Classical Heisenberg spins on the chain, with J₁, J₂, J₃, J₅ and J₆

The infinite chain has a site at every integer x, and R is the distance between two sites. Each site has a classical unit vector S in three dimensions, and H = Σ J Sᵢ·Sⱼ, counting each pair once, with couplings labelled by symmetry class.

class | R² | example | pairs per site
1 | 1 | 0 to 1 | 1
2 | 4 | 0 to 2 | 1
3 | 9 | 0 to 3 | 1
5 | 25 | −4 to 1 | 1
6 | 36 | −4 to 2 | 1

Bound the ground-state energy per site, E₀, for (J₁, J₂, J₃, J₅, J₆) = (4, −1, −1, 1, 1), (4, 1, −1, 1, 1), (−6, 2, 2, 5, −2) and (−12, −6, 2, 3, 1).

Decimal bounds are rounded outwards (lower ones down, upper ones up). The field that saturates the spins is rounded up, and gaps come from the printed bounds.

The Luttinger–Tisza method relaxes |S| = 1 on every site to ⟨|S|²⟩ = 1 on average. The energy is then a quadratic form in Fourier modes, so E₀ ≥ min λ(k), where λ is Λ = ½ Σ J e^(ik·r), summed over the separations r. Here k·r = ux.
Λ = J₁ cos u + J₂ cos 2u + J₃ cos 3u + J₅ cos 5u + J₆ cos 6u

Symmetric points of the zone give:
k₁ = 0°: J₁ + J₂ + J₃ + J₅ + J₆
k₂ = 180°: J₂ + J₆ − J₁ − J₃ − J₅

For (4, −1, −1, 1, 1), in terms of each class's mean C = ⟨Sᵢ·Sⱼ⟩, the energy per site is E = 4C₁ − C₂ − C₃ + C₅ + C₆ ≥ −8. A squared sum of the spins a, b, c, … of a cluster is never negative, and averaging it over the cluster's symmetry images constrains these means. Brackets give the classes of its pairs. Elaborate squares can do better than simple ones, but are listed only where they match the best bound from λ.
On the straight row a at 0, b at 1, c at 2 [ab, bc in class 1; ac in 2], ⟨|a + 2b + c|²⟩ = 6 + 8C₁ + 2C₂, so L₁ = 3 + 4C₁ + C₂ ≥ 0.
On the straight row a at −1, b at 0, c at 1, d at 2 [ab, bc, cd in 1; ac, bd in 2; ad in 3], ⟨|a + b − c − d|²⟩ = 4 + 2C₁ − 4C₂ − 2C₃, so L₂ = 2 + C₁ − 2C₂ − C₃ ≥ 0.
On the straight row −5, 0, 1 [bc in 1; ab in 5; ac in 6], ⟨|a + 2b + c|²⟩ = 6 + 4C₁ + 4C₅ + 2C₆, so L₃ = 3 + 2C₁ + 2C₅ + C₆ ≥ 0.
On the straight row a at −3, b at 0, c at 2, d at 3 [cd in 1; bc in 2; ab, bd in 3; ac in 5; ad in 6], L₄ = ⟨|a + b + c + 2d|²⟩ = 7 + 4C₁ + 2C₂ + 6C₃ + 2C₅ + 4C₆ ≥ 0.
On the straight row a at −4, b at −2, c at 0, d at 1, e at 2 [cd, de in 1; ab, bc, ce in 2; bd in 3; ac, be in a further class 4, with R² = 16; ad in 5; ae in 6], L₅ = ⟨|a − b + c + d + e|²⟩ = 5 + 4C₁ − 2C₂ − 2C₃ + 2C₅ + 2C₆ ≥ 0. So E + 40/9 = (4/9)L₁ + (1/3)L₂ + (1/18)L₃ + (1/36)L₄ + (5/12)L₅ ≥ 0.
In floating point, λ = 4, −4 at the symmetric points. Along k = q, with t = cos q, λ = 32t⁶ + 16t⁵ − 48t⁴ − 24t³ + 16t² + 12t, which is least at t = −0.9351. The least found is −4.3526, at k = 159.2°. A grid of N steps along each reciprocal period misses at most B(2π/N)²/8, where B sums bounds on Λ's second derivatives in those phases. With B = 78, the grids N = 8, 64, 8192 (refined only where needed, in interval arithmetic) have the least λ = −4, −4.3444, −4.3526, and so prove E₀ ≥ −10.1, −4.439, −4.3527.
Coplanar spins at azimuth k·r on the site at r, with k = 159.2°, all at polar angle 90° (as whenever none is given), have C = (−0.9348, 0.7478, −0.4633, 0.2419, −0.5707) and E ≤ −4.3525. So −4.3527 ≤ E₀ ≤ −4.3525. Relative to the size of the upper bound, the gaps were 84% (bonds), 2.1% (squares) and 0.0046% (Luttinger–Tisza, all from the grid and rounding). The lower bound used only ⟨|S|²⟩ = 1, so it holds for every mode. The uniform mode has eigenvalue 4, so at magnetization M, E ≥ −4.3527 + 8.3527M², and a field h ≥ 16.71, which adds −hM, saturates the spins.

For (4, 1, −1, 1, 1), E = 4C₁ + C₂ − C₃ + C₅ + C₆ ≥ −8.
On the sites of L₁, L₆ = ⟨|a + b + c|²⟩ = 3 + 4C₁ + 2C₂ ≥ 0.
On the sites of L₄, ⟨|a − b + c + d|²⟩ = 4 + 2C₁ − 2C₂ − 4C₃ + 2C₅ + 2C₆, so L₇ = 2 + C₁ − C₂ − 2C₃ + C₅ + C₆ ≥ 0.
On the sites of L₃, L₈ = ⟨|a + b + c|²⟩ = 3 + 2C₁ + 2C₅ + 2C₆ ≥ 0. So E + 4 = (3/4)L₆ + (1/2)L₇ + (1/4)L₈ ≥ 0.
Here λ = 6, −2 at the symmetric points. Along k = q, with t = cos q, λ = 32t⁶ + 16t⁵ − 48t⁴ − 24t³ + 20t² + 12t − 2, which is least at t = −0.2667. The least found is −3.5755, at k = 105.5°. With B = 78, the grids N = 8, 64, 8192 have the least λ = −2.8284, −3.5657, −3.57546, and so prove E₀ ≥ −8.9, −3.660, −3.5755.
Coplanar spins with k = 105.5° have C = (−0.2672, −0.8572, 0.7254, −0.9763, 0.0523) and E ≤ −3.5754. So −3.5755 ≤ E₀ ≤ −3.5754. The gaps were 124% (bonds), 12% (squares) and 0.0028% (Luttinger–Tisza, all from the grid and rounding).

For (−6, 2, 2, 5, −2), E = −6C₁ + 2C₂ + 2C₃ + 5C₅ − 2C₆ ≥ −17.
On the straight row 0, 1, 3 [ab in 1; bc in 2; ac in 3], L₉ = ⟨|a − b + c|²⟩ = 3 − 2C₁ − 2C₂ + 2C₃ ≥ 0.
On the sites of L₁, L₁₀ = ⟨|a − b + c|²⟩ = 3 − 4C₁ + 2C₂ ≥ 0.
On the straight row −3, 0, 2 [bc in 2; ab in 3; ac in 5], ⟨|2a + b + c|²⟩ = 6 + 2C₂ + 4C₃ + 4C₅, so L₁₁ = 3 + C₂ + 2C₃ + 2C₅ ≥ 0.
On the sites of L₃, ⟨|a + 2b − c|²⟩ = 6 − 4C₁ + 4C₅ − 2C₆, so L₁₂ = 3 − 2C₁ + 2C₅ − C₆ ≥ 0.
On the sites of L₃, L₁₃ = ⟨|a + b − c|²⟩ = 3 − 2C₁ + 2C₅ − 2C₆ ≥ 0. So E + 39/4 = (1/10)L₉ + (13/20)L₁₀ + (9/10)L₁₁ + (6/5)L₁₂ + (2/5)L₁₃ ≥ 0.
Here λ = 1, −1 at the symmetric points. Along k = q, with t = cos q, λ = −64t⁶ + 80t⁵ + 96t⁴ − 92t³ − 32t² + 13t, which is least at t = 0.7183. The least found is −9.2058, at k = 44.1°. With B = 229, the grids N = 8, 64, 8192 have the least λ = −9.1924, −9.1924, −9.20578, and so prove E₀ ≥ −26.9, −9.47, −9.2058.
Coplanar spins with k = 44.1° have C = (0.718126, 0.031411, −0.673013, −0.760406, −0.094108) and E ≤ −9.2057. So −9.2058 ≤ E₀ ≤ −9.2057. The gaps were 85% (bonds), 5.9% (squares) and 0.0011% (Luttinger–Tisza, all from the grid and rounding).

For (−12, −6, 2, 3, 1), E = −12C₁ − 6C₂ + 2C₃ + 3C₅ + C₆ ≥ −24.
On the sites of L₁, ⟨|2b − a − c|²⟩ = 6 − 8C₁ + 2C₂, so L₁₄ = 3 − 4C₁ + C₂ ≥ 0.
On the sites of L₃, ⟨|a − b + 2c|²⟩ = 6 − 4C₁ − 2C₅ + 4C₆, so L₁₅ = 3 − 2C₁ − C₅ + 2C₆ ≥ 0.
On the sites of L₂, ⟨|b + c − a − d|²⟩ = 4 − 2C₁ − 4C₂ + 2C₃, so L₁₆ = 2 − C₁ − 2C₂ + C₃ ≥ 0.
On the sites of L₄, L₁₇ = ⟨|a − b + 2c − d|²⟩ = 7 − 4C₁ − 4C₂ + 4C₅ − 2C₆ ≥ 0. So E + 122/7 = (10/7)L₁₄ + (3/7)L₁₅ + 2L₁₆ + (6/7)L₁₇ + (13/7)(1 + C₆) ≥ 0.
Here λ = −12, 2 at the symmetric points. Along k = q, with t = cos q, λ = 32t⁶ + 48t⁵ − 48t⁴ − 52t³ + 6t² − 3t + 5, which is least at t = 0.8778. The least found is −17.0248, at k = 28.6°. With B = 165, the grids N = 8, 64, 8192 have the least λ = −12.0208, −17.0203, −17.02475, and so prove E₀ ≥ −24.8, −17.22, −17.0248.
Coplanar spins with k = 28.6° have C = (0.87798, 0.54171, 0.07324, −0.79864, −0.98927) and E ≤ −17.0247. So −17.0248 ≤ E₀ ≤ −17.0247. The gaps were 41% (bonds), 2.4% (squares) and 0.00059% (Luttinger–Tisza, all from the grid and rounding).